The equation of state of the spinless t–V model on the stub chain

Spinless fermions move on an infinite one-dimensional lattice with sites A, B and C in each cell. Each cell's bonds, with the far end's cell offset in brackets, are of two types:
  α (backbone): A–B, B–A(1)
  β (stubs): A–C
Coordination numbers are 3 for A, 2 for B, and 1 for C.

  H = Σ_bonds [−t T_ij + V n_i n_j],

with T_ij = c†_i c_j + h.c. and n_i = c†_i c_i. Here t = 1 and V = −1. Let e(n) be the ground-state energy per site at n fermions per site. What do bounds on it prove about the chemical potential, the charge gap at n = 1/3 and phase separation?

Bounds are rounded outwards (lower ones down, upper ones up), the lines' intercepts down and trial values Φ up; a tiny safety margin can shift even round values. Percentages come from the printed numbers.

Lower bounds come from Anderson's argument. In a symmetry-averaged state equivalent terms have equal means, so one cell of H − μ Σ n_i has the same mean as any cluster operator h with the same total coefficient for each type of term. That mean is at least the lowest level of h over all particle numbers. The coefficients are optimized on the sites A0 B0 A1 B1 C1 A2, and then on B0 A1 B1 C1 A2 B2 C2 A3 B3 C3 A4 B4 C4, there with T_ij and n_i n_j allowed on further pairs, in 4 s a point. Sites are named by position, so B1 is site B of cell 1. Upper bounds are from matrix-product states of bond dimension up to 56. The gap between the two is given relative to the energy that the upper bound gains over uncorrelated sites, filled at random.

At n = 1/3, with sites numbered from 1 as listed, the coefficients on six sites, at μ = −1.22, round to
  h = −0.39(T_12 + T_46)/2 − 1.61(T_23 + T_34)/2 − T_35 − 0.31(n_1 n_2 + n_4 n_6)/2 − 1.69(n_2 n_3 + n_3 n_4)/2 − n_3 n_5 + 0.15(n_1 + n_6)/2 + 1.07 n_3 + 1.22(n_2 + n_4)/2 + 1.22 n_5.
With 0, 1, 2, … fermions the lowest levels are about 0.00, −0.60, −0.689, −0.691, −0.52, −0.24, 0.66. The proved minimum gives e ≥ [−0.6915 − 1.22]/3 ≥ −0.6372. A separate certificate, not shown, has less rounded coefficients, and its own minimum over all particle numbers gives −0.6367.

The table's other lower bounds, including all those on 13 sites, come from separate certificates that are not shown. Unless stated otherwise, what follows uses the better lower bound in each row. Each certificate holds at every density, as a line of slope μ below e(n).
n | lower bound, 6 sites | lower bound, 13 sites | upper bound | uncorrelated sites | gap | the better bound's line
1/9 | −0.2485 | −0.2436 | −0.2414 | −0.0123 | 0.96% | −0.0129 − 2.077n
1/6 | −0.3635 | −0.3552 | −0.3516 | −0.0278 | 1.1% | −0.0422 − 1.878n
1/3 | −0.6367 | −0.6248 | −0.6230 | −0.1111 | 0.35% | −0.2578 − 1.101n
4/9 | −0.7508 | −0.7362 | −0.7342 | −0.1975 | 0.37% | −0.3336 − 0.906n
1/2 | −0.7987 | −0.7848 | −0.7833 | −0.2500 | 0.28% | −0.3608 − 0.848n
2/3 | −0.9230 | −0.9204 | −0.9201 | −0.4444 | 0.063% | −0.4391 − 0.722n
7/9 | −0.9828 | −0.9680 | −0.9665 | −0.6049 | 0.41% | −0.6795 − 0.371n
5/6 | −1.0001 | −0.9862 | −0.9837 | −0.6944 | 0.86% | −0.7554 − 0.277n
8/9 | −1.0001 | −0.9962 | −0.9945 | −0.7901 | 0.83% | −0.8798 − 0.131n
Exactly, e(0) = 0 and e(1) = −1.

Since e is convex, its slopes on either side of n lie between those of any chords to a lower and a higher density. The best chords give:
  n = 1/9: μ ≥ (−0.2436 − 0)/(1/9) ≥ −2.20 and μ ≤ (−0.3516 + 0.2436)/(1/18) ≤ −1.94
  n = 1/6: μ ≥ (−0.3552 + 0.2414)/(1/18) ≥ −2.05 and μ ≤ (−0.6230 + 0.3552)/(1/6) ≤ −1.60
  n = 1/3: μ ≥ (−0.6248 + 0.3516)/(1/6) ≥ −1.64 and μ ≤ (−0.7342 + 0.6248)/(1/9) ≤ −0.98
  n = 4/9: μ ≥ (−0.7362 + 0.6230)/(1/9) ≥ −1.02 and μ ≤ (−0.7833 + 0.7362)/(1/18) ≤ −0.84
  n = 1/2: μ ≥ (−0.7848 + 0.7342)/(1/18) ≥ −0.92 and μ ≤ (−0.9201 + 0.7848)/(1/6) ≤ −0.81
  n = 2/3: μ ≥ (−0.9204 + 0.7833)/(1/6) ≥ −0.83 and μ ≤ (−0.9665 + 0.9204)/(1/9) ≤ −0.41
  n = 7/9: μ ≥ (−0.9680 + 0.9201)/(1/9) ≥ −0.44 and μ ≤ (−0.9837 + 0.9680)/(1/18) ≤ −0.28
  n = 5/6: μ ≥ (−0.9862 + 0.9665)/(1/18) ≥ −0.36 and μ ≤ (−0.9945 + 0.9862)/(1/18) ≤ −0.14
  n = 8/9: μ ≥ (−0.9962 + 0.9837)/(1/18) ≥ −0.23 and μ ≤ (−1 + 0.9962)/(1/9) ≤ −0.03
The charge gap at n = 1/3, the jump of the slope, is at most −0.98 + 1.64 = 0.66. Chords cannot show that it is positive.

If two densities coexist, e is linear between them. That rules out these pairs, and any that enclose them:
  0 and 1/6: mixed with weights 1/3 and 2/3, they have energy at least −0.2368, but e(1/9) ≤ −0.2414;
  1/9 and 1/3: mixed with weights 3/4 and 1/4, they have energy at least −0.3389, but e(1/6) ≤ −0.3516;
  1/6 and 4/9: mixed with weights 2/5 and 3/5, they have energy at least −0.5838, but e(1/3) ≤ −0.6230;
  1/3 and 1/2: mixed with weights 1/3 and 2/3, they have energy at least −0.7315, but e(4/9) ≤ −0.7342;
  4/9 and 2/3: mixed with weights 3/4 and 1/4, they have energy at least −0.7823, but e(1/2) ≤ −0.7833;
  1/2 and 7/9: mixed with weights 2/5 and 3/5, they have energy at least −0.8948, but e(2/3) ≤ −0.9201;
  2/3 and 5/6: mixed with weights 1/3 and 2/3, they have energy at least −0.9643, but e(7/9) ≤ −0.9665;
  7/9 and 8/9: mixed with weights 1/2 and 1/2, they have energy at least −0.9821, but e(5/6) ≤ −0.9837;
  5/6 and 1: mixed with weights 2/3 and 1/3, they have energy at least −0.9908, but e(8/9) ≤ −0.9945.

At a given μ the density minimizes e − μn. A line a + sn and a trial value Φ of e − μn then require a + (s − μ)n ≤ Φ.
  At μ = −1.7 the state with n = 1/6 reaches −0.0682, so n ≥ (−0.0682 + 0.0129)/(−2.077 + 1.7) ≥ 0.14 and n ≤ (−0.0682 + 0.2578)/(−1.101 + 1.7) ≤ 0.32.
  At μ = −1.3 the state with n = 1/3 reaches −0.1896, so n ≥ (−0.1896 + 0.0422)/(−1.878 + 1.3) ≥ 0.25 and n ≤ (−0.1896 + 0.2578)/(−1.101 + 1.3) ≤ 0.35.
  At μ = −0.9 the state with n = 4/9 reaches −0.3342, so n ≥ (−0.3342 + 0.2578)/(−1.101 + 0.9) ≥ 0.38 and n ≤ (−0.3342 + 0.3608)/(−0.848 + 0.9) ≤ 0.52.
  At μ = −0.5 the state with n = 2/3 reaches −0.5867, so n ≥ (−0.5867 + 0.4391)/(−0.722 + 0.5) ≥ 0.66 and n ≤ (−0.5867 + 0.6795)/(−0.371 + 0.5) ≤ 0.72.